Ising model on the edge-centred cubic lattice: how to share the energy among clusters

The infinite edge-centred cubic lattice consists of the integer points (x, y, z) with no odd coordinate (type A) or one (type B), with metric R² = x² + y² + z². Each site has a spin σ = ±1, and H = Σ J σᵢσⱼ − Σ h σᵢ, counting each pair once, with couplings labelled by symmetry class.

class | R² | example | pairs per site
1 | 1 | (0,0,0) to (1,0,0), A–B | 3/2
2 | 2 | (1,0,0) to (0,1,0), B–B | 3
3 | 4 | (0,1,0) to (2,1,0), B–B, no site at its midpoint | 3/2

Bound the ground-state energy per site, E₀, for (J₁, J₂, J₃, h) = (3, 1, 1, 7), (−4, 2, 4, 13) and (5, 5, 2, 28).

With spatial averages M = ⟨σ⟩ and C = ⟨σᵢσⱼ⟩, the energy per site is E = (3/2)J₁C₁ + 3J₂C₂ + (3/2)J₃C₃ − (1/4)hM_A − (3/4)hM_B. If a cluster's energy ε averages to E over its symmetry images, then E₀ ≥ min ε. Equal shares divide each coefficient by the number of such terms in the cluster. Optimized shares, from a linear program, move weight between terms that are congruent under the lattice's symmetries. Consistent marginals also allow differences of congruent products that are not in H, which average to zero too. Every bound is checked exactly on all states. The clusters need not be nested, and a site's letter also stands for its value.

sites | cluster | terms in M_A, M_B, C₁, C₂, C₃ | states up to symmetry
5 | a (0,0,0), b (1,0,0), c (2,0,0), d (0,1,0), e (2,1,0) | 2, 3, 4, 2, 1 | 20
10 | a (0,0,−1), b (2,0,−1), c (0,−1,0), d (2,−1,0), e (0,0,0), f (2,0,0), g (0,1,0), k (2,1,0), l (0,0,1), m (2,0,1) | 2, 8, 8, 8, 4 | 123
11 | a (0,0,−1), b (2,0,−1), c (0,−1,0), d (2,−1,0), e (0,0,0), f (1,0,0), g (2,0,0), k (0,1,0), l (2,1,0), m (0,0,1), o (2,0,1) | 2, 9, 10, 16, 4 | 246
13 | a (0,0,−1), b (2,0,−1), c (0,−1,0), d (2,−1,0), e (−1,0,0), f (0,0,0), g (1,0,0), k (2,0,0), l (3,0,0), m (0,1,0), o (2,1,0), p (0,0,1), r (2,0,1) | 2, 11, 12, 24, 4 | 932

The 5-site cluster can be checked by hand. The table below lists its states up to symmetry, with their sums of the terms in M_A, M_B, C₁, C₂, C₃, and their energies.
For (3, 1, 1, 7), equal shares for (M_A, M_B, C₁, C₂, C₃) are (−7/8, −7/4, 9/8, 3/2, 3/2), which gives ε₁ ≥ −11/2. Adding −(1/12)(ad + ce) + (1/12)(ab + bc), which averages to 0, gives ε₁′ ≥ −16/3.
For (−4, 2, 4, 13), equal shares are (−13/8, −13/4, −3/2, 3, 6), which gives ε₂ ≥ −31/2. Adding −(11/16)(d + e) + (11/8)b − (13/16)(ad + ce) + (13/16)(ab + bc), which averages to 0, gives ε₂′ ≥ −25/2.
For (5, 5, 2, 28), equal shares are (−7/2, −7, 15/8, 15/2, 3), which gives ε₃ ≥ −26. Adding (7/4)(ad + ce) − (7/4)(ab + bc), which averages to 0, gives ε₃′ ≥ −19.

abcde | sums of its terms | 8ε₁ | 12ε₁′ | 8ε₂ | 4ε₂′ | 8ε₃ | 4ε₃′
+++++ | 2, 3, 4, 2, 1 | 16 | 24 | −56 | −28 | −20 | −10
++++− | 2, 1, 2, 0, −1 | −22 | −31 | −124 | −50 | −106 | −67
+++−− | 2, −1, 0, −2, 1 | −12 | −14 | 0 | 24 | −96 | −76
++−++ | 0, 3, 0, 2, 1 | −6 | −9 | 18 | 9 | −24 | −12
++−+− | 0, 1, 2, 0, −1 | −8 | −14 | −98 | −50 | −50 | −11
++−−+ | 0, 1, −2, 0, −1 | −44 | −64 | −50 | −13 | −110 | −69
++−−− | 0, −1, 0, −2, 1 | 2 | 3 | 26 | 24 | −40 | −20
+−+++ | 2, 1, 0, −2, 1 | −40 | −64 | −52 | −50 | −208 | −76
+−++− | 2, −1, −2, 0, −1 | −30 | −47 | −24 | −24 | −54 | −13
+−+−− | 2, −3, −4, 2, 1 | 28 | 42 | 196 | 98 | 196 | 98
+−−++ | 0, 1, 0, −2, 1 | −26 | −39 | −26 | −24 | −152 | −76
+−−+− | 0, −1, 2, 0, −1 | 20 | 28 | −46 | −35 | 62 | 45
+−−−+ | 0, −1, −2, 0, −1 | −16 | −22 | 2 | 2 | 2 | −13
+−−−− | 0, −3, 0, 2, 1 | 78 | 117 | 174 | 87 | 312 | 156
−+−++ | −2, 3, −4, 2, 1 | −28 | −42 | 92 | 46 | −28 | −14
−+−+− | −2, 1, −2, 0, −1 | −30 | −47 | −24 | −13 | −54 | −13
−+−−− | −2, −1, 0, −2, 1 | 16 | 20 | 52 | 24 | 16 | 36
−−−++ | −2, 1, 0, −2, 1 | −12 | −14 | 0 | 2 | −96 | −76
−−−+− | −2, −1, 2, 0, −1 | 34 | 53 | −20 | −9 | 118 | 45
−−−−− | −2, −3, 4, 2, 1 | 128 | 192 | 152 | 76 | 428 | 214

For (3, 1, 1, 7), take σ = −1 only at (0,0,0), (2,1,0), (1,2,0), (2,0,1), (0,2,1), (1,0,2), (0,1,2), with periods (2,2,2), (2,−2,2), (−2,2,2) (16-site cell). Its moments (M_A, M_B, C₁, C₂, C₃) are (1/2, 0, −1/2, 0, −1), so E₀ ≤ −37/8. The table gives a lowest state of each cluster under equal shares, and its lower bounds. Gaps, in brackets, are relative to the ordering energy (a uniformly random configuration’s energy minus this one’s), 37/8. Consistent marginals gain nothing over optimized shares on these clusters. An entry “same” repeats the bound to its left.

sites | lowest state | equal | optimized
5 | ++−−+ | −11/2 (19%) | −16/3 (15%)
10 | +−−+++−++− | −25/4 (35%) | same
11 | +−−++−+−++− | −76/15 (9.5%) | −37/8
13 | +−+−+−++++−+− | −217/44 (6.6%) | −37/8

So E₀ = −37/8. On 5 sites equal shares pick ++−−+, which, averaged over the cluster's symmetries, gives ⟨ab⟩ = 0 but ⟨ad⟩ = −1, although these are congruent.

For (−4, 2, 4, 13), take σ = −1 only at (1,2,0), (3,2,0), (0,0,1), (2,1,2), (2,3,2), (0,0,3), with periods (4,0,0), (0,4,0), (0,0,4) (32-site cell). Its moments are (1, 1/2, 1/2, 0, 0), so E₀ ≤ −89/8. Gaps, in brackets, are relative to the ordering energy, 89/8. Consistent marginals gain nothing over optimized shares on these clusters.

sites | lowest state | equal | optimized
5 | ++++− | −31/2 (39%) | −25/2 (12%)
10 | +−−+++−++− | −61/4 (37%) | same
11 | +−−++++−++− | −218/15 (31%) | −25/2 (12%)
13 | +−−++++++−++− | −175/11 (43%) | −25/2 (12%)

So −25/2 ≤ E₀ ≤ −89/8.

For (5, 5, 2, 28), take σ = −1 only at (0,1,0), (1,0,2), with periods (2,0,0), (0,2,0), (0,0,4) (8-site cell). Its moments are (1, 1/3, 1/3, −1/3, 1/3), so E₀ ≤ −31/2. Gaps, in brackets, are relative to the ordering energy, 31/2. Consistent marginals gain nothing over optimized shares on these clusters.

sites | lowest state | equal | optimized
5 | +−+++ | −26 (68%) | −19 (23%)
10 | +−−+++−++− | −25 (61%) | same
11 | +−−++++−++− | −55/3 (18%) | −35/2 (13%)
13 | +−−++++++−++− | −401/22 (18%) | −35/2 (13%)

So −35/2 ≤ E₀ ≤ −31/2.

The linear programs for the two largest clusters took 0.1 s on 11 sites and 0.4 s on 13 sites.